Inner projections for two anyons with statistics parameter 1/3 in a trap, with inverse-quartic repulsion

Two anyons in a plane gain the phase exp(iπα), α = 1/3, on exchange, and their wavefunction vanishes at contact. They have H = ½(p₁² + p₂² + r₁² + r₂²) + V in oscillator units, with V = 80/r⁴ at distance r. E is the lowest level with relative angular momentum 2 + α and an unexcited centre of mass.

Bounds are rounded outwards (lower ones down, upper ones up). Gaps come from the printed numbers.

Write the state as f(r) times the free r^(7/3) exp(−r²/4). On f, H = 13/3 + K + V, and means ⟨…⟩ have the weight r^(17/3) exp(−r²/2). Here Krᵏ = k rᵏ − k(k + 14/3) rᵏ⁻², so Kr = −(17/3)/r + r and Kr² = −40/3 + 2r². Its levels are 0, 2, 4, … ⟨Krᵏ⟩ = 0 and ⟨r⟩ = μ = √2 Γ(23/6)/Γ(10/3) ≈ 2.487298 give ⟨r⁻¹⟩ = (3/17)μ, ⟨r²⟩ = 20/3, ⟨r³⟩ = (23/3)μ, ⟨r⁴⟩ = 520/9, ⟨r⁵⟩ = (667/9)μ, ⟨r⁶⟩ = 16640/27, ⟨r⁷⟩ = (23345/27)μ and ⟨r⁸⟩ = 632320/81.

Schwarz's inequality gives V ≥ |g⟩⟨g|/⟨g²/V⟩ for any g. Choosing g = (K − ε)f makes this weaker repulsion solvable: it lifts as many of K's levels above ε as the quadratic form G = ⟨fg⟩ + ⟨g²/V⟩ has negative directions. Try f = 1, with Kf = 0 and 1/V = r⁴/80:
⟨r⁴f²⟩ = ⟨r⁴⟩ = 520/9.
So G = (13/18)ε² − ε, negative from 0 to 1.385. Hence E − 13/3 ≥ 1.384.

At ε = 1.672, one level must be lifted:
f = 1 + 0.83r − 1.3r²
g ≈ −4.70333/r + 15.6613 − 0.55776r − 0.4264r² (used unrounded)
⟨fg⟩ ≈ ⟨−4.703333/r + 11.75757 + 18.55548r − 21.24907r² + 0.371176r³ + 0.55432r⁴⟩ ≈ −46.7089
⟨g²/V⟩ ≈ ⟨0.2765168r² − 1.841512r³ + 3.13155r⁴ − 0.1682441r⁵ − 0.1630611r⁶ + 0.005945722r⁷ + 0.002272712r⁸⟩ ≈ 46.6822.
G ≈ −0.0267 < 0, so E − 13/3 ≥ 1.672. Bazley's projection on 1, 2, 4, 8 and 16 of K's eigenfunctions gives 1.384, 1.670, 1.6733, 1.68036 and 1.6812057.

Building f from the first n of 1, r, r², …, with Rayleigh–Ritz in the same, encloses E − 13/3. Gaps are relative to V's shift of this level, about 1.68.
n | lower | upper | gap | time
2 | 1.56 | 2.02 | 27% | 8 ms
3 | 1.672 | 1.685 | 0.77% | 10 ms
4 | 1.6805 | 1.6838 | 0.20% | 10 ms
6 | 1.68093 | 1.68140 | 0.028% | 20 ms
8 | 1.681190 | 1.681251 | 0.0036% | 30 ms
12 | 1.6812099 | 1.6812126 | 0.00016% | 70 ms
16 | 1.68121146 | 1.68121160 | 8.3×10⁻⁶% | 0.11 s
24 | 1.6812115573 | 1.6812115590 | 1.0×10⁻⁷% | 0.24 s
So 6.0145448906 ≤ E ≤ 6.0145448924.